Two strictly correlated electrons in a triple dot

In continuous three-dimensional space, the density ρ is a sum of normalized Gaussians ∝ exp(−a|r − R|²) with centres R on the z axis: weight 0.25 with a = 1 at z = 0, weight 1.5 with a = 1 at z = 4 and weight 0.25 with a = 1 at z = 6. At distance d the two electrons repel with 1/d. V is the least mean repulsion of any plan, a joint distribution of their positions with density ρ.

Bounds on V are rounded outwards (lower ones down, upper ones up). Percentages come from the printed numbers.

Let s be the distance from the z axis. Each electron has ⟨z⟩ = 3.75, a variance of 2.94 in z, and ⟨s²⟩ = 1.00. The mean d² is at most 4(2.94 + 1.00), which would need a fixed centre of mass. As 1/d is falling and convex in d², V ≥ 0.251, which misses by 23% of V (in percentages, the best upper bound below stands for V). Independent electrons would repel by 0.615 (uncertified).

Putting them on opposite sides of the axis keeps ρ and maximizes d² = (z − z′)² + (s + s′)², which leaves a transport problem in the half-plane of (z, s). On a mesh, a plan that pairs cells gives an upper bound. A bilinear Kantorovich potential with u(r) + u(r′) ≤ 1/d everywhere gives V ≥ ∫ρu. Both allow for the curvature of 1/d, at most 2/d³, inside the cells, and for the density beyond the mesh.
cells | V ≥ | V ≤ | gap/V | time
18×6 | 0.281 | 0.333 | 16% | 0.2 s
30×10 | 0.3166 | 0.3281 | 3.5% | 0.5 s
48×16 | 0.3236 | 0.3268 | 0.98% | 2 s
72×24 | 0.32519 | 0.32633 | 0.35% | 16 s
108×36 | 0.32568 | 0.32615 | 0.14% | 150 s

Moving the dots, with their shapes fixed (72×24 cells):
centres | V ≥ | V ≤
0, 1, 1.5 | 0.4232 | 0.4248
0, 2, 3 | 0.3853 | 0.3867
0, 6, 9 | 0.2886 | 0.2898

The rest is uncertified, from the finest mesh. For an electron at a given z, the table has the density per unit length, the mean number to its left, its partner's mean position and distance, u on and off the axis, and half the Hartree potential on the axis, which an independent partner would give. Only the potentials' slopes are comparable.
z | per length | number to the left | partner's z | distance | u, s = 0 | u, s = 0.9 | ½v_H
0 | 0.14 | 0.13 | 4.3 | 4.6 | −0.048 | −0.055 | 0.35
1 | 0.05 | 0.23 | 4.7 | 4.0 | 0.008 | −0.003 | 0.38
2 | 0.02 | 0.25 | 4.8 | 3.2 | 0.091 | 0.070 | 0.47
3 | 0.31 | 0.37 | 5.1 | 2.7 | 0.216 | 0.176 | 0.72
4 | 0.85 | 1.00 | 2.5 | 3.5 | 0.292 | 0.254 | 0.94
5 | 0.36 | 1.65 | 3.0 | 2.7 | 0.241 | 0.194 | 0.76
6 | 0.16 | 1.87 | 3.4 | 3.0 | 0.116 | 0.088 | 0.54

The plan has a correlation coefficient of −0.28 along the axis and −0.82 across it. Its mean d² is 11.18, against the limit of 15.8, and d has mean 3.238 and spread 0.83. With 1.65 electrons below z = 5, both lie on one side of it with probability 0.65; the least possible is 0.65, and independence gives 0.71.